Building Bazley's bound for ¹A₁, ³A₁ and ³B₂ in BeH₃⁵⁺ (triangle with a long tail, R = 1.25 bohr)

Two electrons move in the continuum around fixed nuclei: H(1), H(2) and Be form an equilateral triangle of side R, and H(3) is a distance 2R beyond Be, on the line from the triangle's centre, where R = 1.25. In atomic units Ĥ = h₁ + h₂ + 1/r₁₂, with h = −∇²/2 − 1/r_H(1) − 1/r_H(2) − 4/r_Be − 1/r_H(3). Energies omit the nuclear repulsion, 1/1.25 + 2·4/1.25 + 4/2.5 + 2·1/3.637 ≈ 9.350. The point group is C2v, with H(1) at (0, 0.63, −1.13), H(2) at (0, −0.63, −1.13), Be at (0, 0, −0.05) and H(3) at (0, 0, 2.45). In each of the sectors ¹A₁ (totally symmetric), ³A₁ and ³B₂ (transforming like y), the levels are E₀ ≤ E₁ ≤ …, with each multiplet counted once. Which configurations carry the lower bound on E₀?

Bounds are rounded outwards (lower ones down, upper ones up). Gaps and percentages come from the printed numbers.

The states of h below −1.87 are counted by the eigenvalues above 1 of its Birman–Schwinger kernel. Expanding that in 1540 Sturmians, with a bound on the rest, shows that eigenvalue number 15 is at most 0.94, so there are only 14: 7×a₁ + 3×b₂ + 3×b₁ + a₂. Gaussian orbitals |i⟩ approximate those, and 6×a₁ + 4×b₂ + 3×b₁ + a₂ more, marked °, allow for correlation. Bounds on their residuals prove h ≥ Σ eᵢ|i⟩⟨i| − 1.87(1 − P), where P projects on all 28. These are the main ones used below, with their radius about the centre of charge, their mean inverse distance from each kind of centre (which shows where they sit) and their e:

orbital | √⟨r²⟩ | ⟨1/r_H(1)⟩ | ⟨1/r_Be⟩ | ⟨1/r_H(3)⟩ | e
1a₁ | 0.439 | 0.81 | 3.99 | 0.40 | −10.010
2a₁ | 1.29 | 1.28 | 1.11 | 0.30 | −4.581
1b₂ | 1.24 | 0.92 | 1.06 | 0.35 | −3.948
3a₁ | 1.4 | 0.51 | 1.06 | 0.55 | −3.536
2b₂ | 1.8 | 0.82 | 0.72 | 0.37 | −2.550
5a₁ | 2.3 | 0.65 | 0.68 | 0.49 | −2.354
7a₁ | 2.6 | 0.48 | 0.59 | 0.46 | −2.062
3b₂ | 2.5 | 0.46 | 0.58 | 0.34 | −2.037
5b₂° | 2.3 | 0.77 | 0.72 | 0.32 | −0.928
10a₁° | 1.9 | 0.77 | 1.60 | 0.37 | −0.685
12a₁° | 1.4 | 1.09 | 2.00 | 0.45 | 0.107
13a₁° | 1.1 | 1.20 | 3.64 | 0.40 | 1.642
7b₂° | 0.99 | 0.87 | 2.50 | 0.38 | 3.084

Without repulsion a configuration has its bare energy, the sum of its e. A state with an electron outside P is only known to lie above −10.010 − 1.87 = −11.880, a ceiling on every bound from these orbitals. Bazley's projection restores part of the repulsion: by Cauchy–Schwarz, 1/r₁₂ is at least the operator that is (Q r₁₂ Q)⁻¹ on a set Q of configurations and 0 elsewhere, so that replacement lowers every level. A bound is set either by an eigenvalue of the matrix inside Q or by something left outside. Q starts from the lowest configuration. Each later step adds the lowest one outside if that holds the bound down, and otherwise the one that gains most at that step. The first few give a certificate: with their bare energies D on a diagonal and a rounded matrix M ≥ Q r₁₂ Q, completing squares in D + M⁻¹ − x leaves as many negative ones as there are eigenvalues below x. That is done with the exact M⁻¹ and shown rounded, without terms under 0.0005, and rounding M and x can leave it a little below the table's row for the same configurations. The conclusions use each table's last row, and not these short certificates.

¹A₁ has 13·14/2 (a₁⊗a₁) + 7·8/2 (b₂⊗b₂) + 6·7/2 (b₁⊗b₁) + 2·3/2 (a₂⊗a₂) = 143 configurations. From above, 128 correlated Gaussians give −17.6821, which leaves 2.3379 to recover from bare (1a₁)².

added to Q | its bare energy | bound set by | E₀ ≥ | recovered
(1a₁)² | −10.010 − 10.010 = −20.020 | Q's matrix | −18.198 | 77.9%
1a₁ 3a₁ | −10.010 − 3.536 = −13.546 | Q's matrix | −18.161 | 79.5%
1a₁ 13a₁° | −10.010 + 1.642 = −8.368 | Q's matrix | −18.131 | 80.8%
1a₁ 2a₁ | −10.010 − 4.581 = −14.591 | Q's matrix | −18.101 | 82.1%
1a₁ 7a₁ | −10.010 − 2.062 = −12.072 | Q's matrix | −18.079 | 83.0%
1a₁ 10a₁° | −10.010 − 0.685 = −10.695 | Q's matrix | −18.047 | 84.4%
1a₁ 12a₁° | −10.010 + 0.107 = −9.903 | Q's matrix | −18.022 | 85.5%
all 143 |  | Q's matrix | −17.868 | 92.0%

For the first three, with x = −18.133:

rows of M | rows of M⁻¹, to four decimals | diagonal of D + M⁻¹ − x
0.549  −0.132  −0.084 | 1.8985  0.1962  0.1951 | 0.0115
−0.132  1.381  −0.104 | 0.1962  0.7506  0.1025 | 5.3376
−0.084  −0.104  0.922 | 0.1951  0.1025  1.1139 | 10.8789

The quadratic form is about 10.879(v₃ + 0.018v₁ + 0.009v₂)² + 5.337(v₂ + 0.036v₁)² + 0.0009v₁². Outside Q nothing is below 1a₁ 2a₁ at −14.591, so E₀ ≥ −18.133, against the table's −18.131.

³A₁ has 13·12/2 (a₁⊗a₁) + 7·6/2 (b₂⊗b₂) + 6·5/2 (b₁⊗b₁) + 2·1/2 (a₂⊗a₂) = 115 configurations. From above, 256 correlated Gaussians give −13.7074, which leaves 0.8836 to recover from bare 1a₁ 2a₁.

added to Q | its bare energy | bound set by | E₀ ≥ | recovered
1a₁ 2a₁ | −10.010 − 4.581 = −14.591 | Q's matrix | −13.801 | 89.4%
1a₁ 5a₁ | −10.010 − 2.354 = −12.364 | Q's matrix | −13.782 | 91.6%
1a₁ 10a₁° | −10.010 − 0.685 = −10.695 | Q's matrix | −13.769 | 93.0%
1a₁ 7a₁ | −10.010 − 2.062 = −12.072 | Q's matrix | −13.762 | 93.8%
1a₁ 13a₁° | −10.010 + 1.642 = −8.368 | Q's matrix | −13.757 | 94.4%
2a₁ 3a₁ | −4.581 − 3.536 = −8.117 | Q's matrix | −13.752 | 95.0%
2a₁ 12a₁° | −4.581 + 0.107 = −4.474 | Q's matrix | −13.748 | 95.4%
all 115 |  | Q's matrix | −13.718 | 98.8%

For the first three, with x = −13.77:

rows of M | rows of M⁻¹, to four decimals | diagonal of D + M⁻¹ − x
1.265  −0.293  −0.142 | 0.8341  0.1342  0.1115 | 0.0131
−0.293  2.154  −0.400 | 0.1342  0.5093  0.1443 | 1.9153
−0.142  −0.400  1.544 | 0.1115  0.1443  0.6953 | 3.7703

The quadratic form is about 3.770(v₃ + 0.030v₁ + 0.038v₂)² + 1.910(v₂ + 0.068v₁)² + 0.0010v₁². Outside Q nothing is below 1a₁ 3a₁ at −13.546, so E₀ ≥ −13.77, against the table's −13.769.

³B₂ has 13·7 (a₁⊗b₂) + 6·2 (b₁⊗a₂) = 103 configurations. From above, 256 correlated Gaussians give −13.0496, which leaves 0.9084 to recover from bare 1a₁ 1b₂.

added to Q | its bare energy | bound set by | E₀ ≥ | recovered
1a₁ 1b₂ | −10.010 − 3.948 = −13.958 | Q's matrix | −13.151 | 88.8%
1a₁ 3b₂ | −10.010 − 2.037 = −12.047 | Q's matrix | −13.129 | 91.3%
1a₁ 5b₂° | −10.010 − 0.928 = −10.938 | Q's matrix | −13.112 | 93.1%
1a₁ 7b₂° | −10.010 + 3.084 = −6.926 | Q's matrix | −13.106 | 93.8%
1b₂ 3a₁ | −3.948 − 3.536 = −7.484 | Q's matrix | −13.101 | 94.3%
1a₁ 2b₂ | −10.010 − 2.550 = −12.560 | Q's matrix | −13.097 | 94.8%
2a₁ 2b₂ | −4.581 − 2.550 = −7.131 | Q's matrix | −13.095 | 95.0%
all 103 |  | Q's matrix | −13.060 | 98.9%

For the first three, with x = −13.113:

rows of M | rows of M⁻¹, to four decimals | diagonal of D + M⁻¹ − x
1.238  −0.327  −0.174 | 0.8654  0.1528  0.1231 | 0.0204
−0.327  2.408  −0.690 | 0.1528  0.4859  0.1741 | 1.5519
−0.174  −0.690  2.079 | 0.1231  0.1741  0.5491 | 2.7241

The quadratic form is about 2.724(v₃ + 0.045v₁ + 0.064v₂)² + 1.541(v₂ + 0.094v₁)² + 0.0012v₁². Outside Q nothing is below 1a₁ 2b₂ at −12.560, so E₀ ≥ −13.113, against the table's −13.112.

Taking out of the full Q every configuration with an orbital of one symmetry lowers the bounds by:

orbitals | ¹A₁ | ³A₁ | ³B₂
a₁ | 2.152 (to bare (1a₁)²) | 0.873 (to bare 1a₁ 2a₁) | 0.898 (to bare 1a₁ 1b₂)
b₂ | 0.035 | 0.006 | 0.898 (to bare 1a₁ 1b₂)
b₁ | 0.032 | 0.004 | 0.004
a₂ | under 0.001 | under 0.001 | 0.004

The full bounds took 13 s. In the vector that attains each (uncertified), the slack comes from the projected repulsion and from replacing h by e. Those two parts reach from the unrounded bound up to that vector's own true energy, and so need not add up to the gap to the Gaussians' upper bound. That gap is also given relative to the ionization energy (the ion's ground energy, from a separate trial function, less this level's upper bound: −10.009 + 17.682 = 7.673 for ¹A₁, −10.009 + 13.707 = 3.698 for ³A₁, −10.009 + 13.049 = 3.040 for ³B₂).

sector | leading weights | true − projected repulsion | ⟨h₁ + h₂⟩ − bare | gap
¹A₁ | (1a₁)² 0.988, 1a₁ 2a₁ 0.0037, 1a₁ 3a₁ 0.0035 | 2.2550 − 2.0638 = 0.1912 | 0.0123 | 0.1859 (2.4%)
³A₁ | 1a₁ 2a₁ 0.986, 1a₁ 5a₁ 0.0071, 1a₁ 3a₁ 0.0025 | 0.8490 − 0.8404 = 0.0086 | 0.0073 | 0.0106 (0.29%)
³B₂ | 1a₁ 1b₂ 0.978, 1a₁ 3b₂ 0.012, 1a₁ 2b₂ 0.0051 | 0.8609 − 0.8530 = 0.0079 | 0.0032 | 0.0104 (0.34%)